Rydberg blockade on a 17-site patch of the kagome lattice, at detuning Δ = 0

17 atoms sit on a triangular grid of spacing 1 (dots are empty):
   .   .   .   1
 .   2   3   4   5
   6   .   7   .
 .   8   9  10   .
   .  11   .  12
13  14  15  16   .
  17   .   .   .
A radius of 2.3 blockades 64 pairs. No such pair may be doubly excited. In units of half the Rabi frequency, H = −Σ σˣᵢ − Δk on the allowed configurations, where k counts excited atoms and Δ = 0. Bound the lowest energy E₀.

Bounds, including those on Hψ/ψ, ⟨k⟩ and the cliques' levels, are rounded outwards (lower ones down, upper ones up). Widths come from the printed bounds.

Keeping the blockade only inside the cliques {1,4,5}, {2,3,6,7,8,9}, {10,12,16}, {11,13,14,15,17} enlarges the space, which can only lower the energy. Each clique is then a superatom whose drive grows as √size, with lowest level −√6 > −2.45, −√5 > −2.237 and −√3 > −1.733, so E₀ ≥ −2.45 − 2.237 − 2×1.733 = −8.153.

Off-diagonal elements are ≤ 0, so E₀ ≥ min Hψ/ψ for any ψ > 0 (Barta). The N(k) configurations with k excitations leave at most F(k) atoms free to be excited. Take ψ = 0.49ᵏ. Then Hψ/ψ (last column) is lowest for an excited set that leaves the most free:
k | N | such a set | its free atoms | F | −k/0.49 − 0.49F ≥
0 | 1 | {} | {1…17} | 17 | −8.33
1 | 17 | {1} | {2,6,8…17} | 12 | −7.93
2 | 72 | {1,2} | {10…17} | 8 | −8.01
3 | 90 | {1,2,10} | {13,14,17} | 3 | −7.6
4 | 37 | {1,2,10,13} | {} | 0 | −8.17
So this ψ gives E₀ ≥ −8.33. From above, ψ = 0.45ᵏ weights the rows by N×0.2025ᵏ ≈ 1, 3.44, 2.95, 0.747, 0.0622. The unrounded weights give ⟨k⟩ ≥ 1.4429, so E₀ ≤ −(2/0.45)⟨k⟩ ≤ −6.41.

Now let ψ be any function of k. Barta gives E₀ ≥ −7.92 if every ratio r(k) = ψ(k+1)/ψ(k) has F(k)r(k) ≤ 7.92 − k/r(k−1). Rounding each down:
  r(0) = 7.92/17 → 0.465
  r(1) = (7.92 − 1/0.465)/12 → 0.48
  r(2) = (7.92 − 2/0.48)/8 → 0.469
  r(3) = (7.92 − 3/0.469)/3 → 0.507
and finally 7.92 − 4/0.507 ≈ 0.030 ≥ 0. This is a tridiagonal eigenproblem with squared off-diagonals (k+1)F(k) = 17, 24, 24, 12. Rayleigh's upper bound replaces F(k) by its mean (k+1)N(k+1)/N(k), giving 17, 2²×72/17 ≈ 16.9, 3²×90/72 ≈ 11.3, 4²×37/90 ≈ 6.58.

Or each excited atom brings its own factor:
atoms | neighbours | factor | true occupation ≈
1, 17 | 1: {3,4,5,7} | 0.54 | 0.20
5, 13 | 5: {1,3,4,7,10} | 0.54 | 0.14
2, 16 | 2: {3,4,6,7,8,9} | 0.51 | 0.14
6, 12 | 6: {2,3,7,8,9,11} | 0.51 | 0.18
4, 14 | 4: {1,2,3,5,7,9,10} | 0.54 | 0.07
3, 15 | 3: {1,2,4…10} | 0.26 | 0.02
8, 10 | 8: {2,3,6,7,9,10,11,13,14,15} | 0.51 | 0.05
7, 11 | 7: {1…6,8…12} | 0.26 | 0.01
9 | 9: {2,3,4,6,7,8,10,11,12,14,15,16} | 0.26 | 0.02
Of the 217 configurations, none is worse than the first of these three:
  {3,11} excited, none free: −2/0.26 ≥ −7.693
  {3,15} excited, none free: −2/0.26 ≥ −7.693
  {3,12,13} excited, none free: −1/0.26 − 1/0.51 − 1/0.54 ≥ −7.659
So E₀ ≥ −7.693, against −8.33 with one factor.

Barta's and Rayleigh's bounds, each optimized separately, with parameters counted after symmetry and widths relative to the 6.7487 that driving provably gains:
  ψ(k), from the two tridiagonal eigenvalues (4 parameters): [−7.9140, −6.4706], 21%
  a factor per excited atom (9 parameters): [−7.6145, −6.7243], 13%
  × a function of k (12 parameters): [−7.2058, −6.7341], 7.0%
  × a factor per free atom (20 parameters, 0.1 s): [−6.8367, −6.7478], 1.3%
  × pair factors at distance 2 in the blockade graph (49 parameters, 0.2 s): [−6.7748, −6.7484], 0.39%
  eigenvector (all 217 configurations): [−6.7488, −6.7487]

Eigenvectors also give E₀ ≥ −6.3481 at Δ = −0.25 and −7.1893 at 0.25. By concavity in Δ, the ground state's ⟨k⟩ lies between 4(6.7487 − 6.3481) = 1.6024 and 4(7.1893 − 6.7487) = 1.7624.